A lower bound worked in full for PCP⁻ with P1–C–P2 at 105°, (3e, 3o)

The model geometry is linear, with these bond lengths in Å: each C–P 1.64. From there the angle P1–C–P2 is set to 105°. H is the Coulomb Hamiltonian of 3 electrons in the 3 natural orbitals of a ²A₂ CASSCF/cc-pVDZ solution, with 17 inner orbitals (8 a₁, 1 a₂, 1 b₁, 7 b₂) kept full.

Orbitals (C2v labels; main atomic weights):
1 (b₁): π(C–P); P 3p 50%, C 2p 49%
2 (a₂): nonbonding π; P 3p 99%
3 (b₁): π*(C–P); P 3p 50%, C 2p 50%

With E_pq = Σ_σ a†_pσ a_qσ, and leaving out the constant energy of the nuclei and inner orbitals, H = Σ h_pq E_pq + ½ Σ (pq|rs)(E_pq E_rs − δ_qr E_ps). The integrals below, rounded to whole millihartrees (mEh), define this finite model, whose lower bounds say nothing about the continuum. Those not related to them by permutation symmetry are zero.
h₁₁ = −834, h₂₂ = −565, h₃₃ = −525, h₁₃ = −82
(11|11) = 371, (22|22) = 296, (33|33) = 366, (11|22) = 286, (11|33) = 358, (22|33) = 282
(12|12) = 61, (13|13) = 88, (23|23) = 62
(11|13) = 71, (12|23) = −57, (13|22) = −16, (13|33) = 75

Enclose its lowest doublet energy E by a trial state and a certificate short enough to check.

Energy bounds are rounded outwards (lower ones down, upper ones up), and floors on eigenvalues and the certificate's constant are rounded down. Gaps come from the printed energies.

The determinant Φ with occupations |210⟩ has E₀ = 2h₁₁ + h₂₂ + (11|11) + 2(11|22) − (12|12) = −1351. These orthogonal functions have its spin:
E₃₁²Φ/2, with coupling to Φ (13|13) = 88, lies −2h₁₁ + 2h₃₃ − (11|11) + (33|33) − 2(11|22) + 2(22|33) + (12|12) − (23|23) = 604 above it
E₂₁E₃₂Φ, with squared norm 2 and coupling to Φ −h₁₃ − (11|13) + 2(12|23) − (13|22) = −87
On Φ and these, H − E₀ has the lower triangle [0; 88, 604; −87, 80, 678]. The coefficients 1, −0.16, 0.14 give E ≤ −1351 − 27.3528/1.0648 ≤ −1376.68. Full CI, which is numerically exact, gives E ≤ −1381.312, so the correlation energy E₀ − E is 30.312 mEh.

On 3 electrons, H is a sum over pairs of K = (h + h′)/2 + v, where h and h′ act on the pair's two electrons and v is their repulsion. A doublet has on average 1.5 singlet and 1.5 triplet pairs. Each costs at least K's lowest eigenvalue for its spin (the D condition). The normalized pair 11 has 2×(−834)/2 + 371 = −463.0, and 12 has (−834 − 565)/2 + 286 ± 61. Here are K's blocks, as rounded lower triangles, each with a floor on its eigenvalues that was proved by exact elimination.
Singlet 11, 13, 22, 33: [−463.0; 42.4, −233.5; 61.0, −80.6, −269.0; 88.0, 48.1, 62.0, −159.0] ≥ −504.7
Singlet 12, 23: [−352.5; −114.0, −201.0] ≥ −413.7
Triplet 12: −474.5
Triplet 13: −409.5
Triplet 23: −325.0
So E ≥ −1.5×504.7 − 1.5×474.5 = −1468.8, a gap of 289% of the correlation energy.

Holes give the Q condition. The full shell has the Fock elements F₁₁ = −834 + 371 + 2×286 − 61 + 2×358 − 88 = 676, F₂₂ = −565 + 296 + 2×286 − 61 + 2×282 − 62 = 744, F₃₃ = −525 + 366 + 2×358 − 88 + 2×282 − 62 = 971 and F₁₃ = 89, and the energy tr(h + F) = 467. Its 3 holes have −F for h and the same repulsion, and form 1.5 singlet and 1.5 triplet pairs.
Singlet 11, 13, 22, 33: [−305.0; 37.5, −377.5; 61.0, −80.6, −448.0; 88.0, 43.1, 62.0, −605.0] ≥ −651.6
Singlet 12, 23: [−363.0; −117.5, −513.5] ≥ −577.8
Triplet 12, 23: [−485.0; 3.5, −637.5] ≥ −637.6
Triplet 13: −553.5
So E ≥ 467 − 1.5×651.6 − 1.5×637.6 = −1466.8, a gap of 282%.

Subtracting squares first does better. Let γ_pq = ⟨E_pq⟩ and Γ_pq,rs = Σ_στ ⟨a†_pσ a†_qτ a_sτ a_rσ⟩ = Γ_qp,sr = Γ_rs,pq in a real state, so that ⟨H⟩ = Σ h_pq γ_pq + ½ Σ (pr|qs) Γ_pq,rs. ‖B‖² is ⟨B†B⟩ summed over any spin components, P†_pq = a†_p↑a†_q↓ + a†_q↑a†_p↓ (one term if p = q), and σ_pq = a†_p σ a_q with Pauli's matrices.
s₁ = ‖P†₁₂ − 0.3P†₂₃‖² = 2.18 − γ₁₁ − 1.09γ₂₂ − 0.09γ₃₃ + 0.6γ₁₃ + Γ₁₂,₁₂ + Γ₁₂,₂₁ + 0.09Γ₂₃,₂₃ + 0.09Γ₂₃,₃₂ − 0.6Γ₁₂,₂₃ − 0.6Γ₁₂,₃₂
s₂ = ‖P†₂₂ + 0.71P†₁₁ + 0.14P†₃₃‖² = 1.5237 − 0.5041γ₁₁ − γ₂₂ − 0.0196γ₃₃ + 0.25205Γ₁₁,₁₁ + 0.5Γ₂₂,₂₂ + 0.0098Γ₃₃,₃₃ + 0.71Γ₁₁,₂₂ + 0.0994Γ₁₁,₃₃ + 0.14Γ₂₂,₃₃
s₃ = ‖P†₁₃ + 0.5P†₁₁ + 0.09P†₃₃‖² = 2.2581 − 1.25γ₁₁ − 1.0081γ₃₃ − 1.18γ₁₃ + 0.125Γ₁₁,₁₁ + Γ₁₃,₁₃ + Γ₁₃,₃₁ + 0.00405Γ₃₃,₃₃ + Γ₁₁,₁₃ + 0.045Γ₁₁,₃₃ + 0.18Γ₁₃,₃₃
s₄ = ‖σ₁₃ − 0.17σ₃₁ + 0.16σ₂₂‖² = 0.0867γ₁₁ + 0.0768γ₂₂ + 3γ₃₃ − 2.0578Γ₁₃,₁₃ − 1.0289Γ₁₃,₃₁ − 0.0768Γ₂₂,₂₂ + 1.02Γ₁₁,₃₃ − 0.5312Γ₁₂,₂₃ − 0.2656Γ₁₂,₃₂

In ⟨H⟩ − 66.5s₁ − 68.9s₂ − 63s₃ − 64.7s₄, these coefficients change:
constant: −2.18×66.5 − 1.5237×68.9 − 2.2581×63 ≥ −392.22
γ₁₁: −834 + 66.5 + 0.5041×68.9 + 1.25×63 − 0.0867×64.7 ≈ −659.63
γ₂₂: −565 + 1.09×66.5 + 68.9 − 0.0768×64.7 ≈ −428.58
γ₃₃: −525 + 0.09×66.5 + 0.0196×68.9 + 1.0081×63 − 3×64.7 ≈ −648.25
γ₁₃: −164 − 0.6×66.5 + 1.18×63 = −129.56
Γ₁₁,₁₁: 185.5 − 0.25205×68.9 − 0.125×63 ≈ 160.26
Γ₁₂,₁₂: 286 − 66.5 = 219.5
Γ₁₂,₂₁: 61 − 66.5 = −5.5
Γ₁₃,₁₃: 358 − 63 + 2.0578×64.7 ≈ 428.14
Γ₁₃,₃₁: 88 − 63 + 1.0289×64.7 ≈ 91.57
Γ₂₂,₂₂: 148 − 0.5×68.9 + 0.0768×64.7 ≈ 118.52
Γ₂₃,₂₃: 282 − 0.09×66.5 ≈ 276.02
Γ₂₃,₃₂: 62 − 0.09×66.5 ≈ 56.02
Γ₃₃,₃₃: 183 − 0.0098×68.9 − 0.00405×63 ≈ 182.07
Γ₁₁,₁₃: 142 − 63 = 79
Γ₁₁,₂₂: 61 − 0.71×68.9 ≈ 12.08
Γ₁₁,₃₃: 88 − 0.0994×68.9 − 0.045×63 − 1.02×64.7 ≈ 12.32
Γ₁₂,₂₃: −114 + 0.6×66.5 + 0.5312×64.7 ≈ −39.73
Γ₁₂,₃₂: −32 + 0.6×66.5 + 0.2656×64.7 ≈ 25.08
Γ₁₃,₃₃: 150 − 0.18×63 = 138.66
Γ₂₂,₃₃: 62 − 0.14×68.9 ≈ 52.35
Sharing each, unrounded, among its equal moments gives new integrals, and a new K.
Singlet 11, 13, 22, 33: [−339.11; 10.06, −134.23; 12.08, −80.61, −191.55; 12.32, 52.24, 52.35, −284.12] ≥ −341.76
Singlet 12, 23: [−330.11; −39.71, −206.39] ≥ −341.76
Triplet 12, 23: [−319.11; −0.02, −318.42] ≥ −319.12
Triplet 13: at least −317.38
So E ≥ −392.22 − 1.5×341.76 − 1.5×319.12 = −1383.54, a gap of 7.4%, and with the short trial state −1383.54 ≤ E ≤ −1376.68.

What each square buys, with the weights optimized afresh each time:
square | E ≥ with those up to it | E ≥ with all but it
s₁ | −1412.3 | −1448.2
s₂ | −1400.8 | −1406.8
s₃ | −1392.5 | −1400.7
s₄ | −1383.5 | −1392.5

A semidefinite program over all squares of aa, a†a† and a†a (DQG) certifies −1383.298 (a gap of 6.6%, in 0.02 s). Adding T1 and T2′, the sums of two squares of cubic operators whose three-electron terms cancel, gives −1381.313 (exact but for rounding).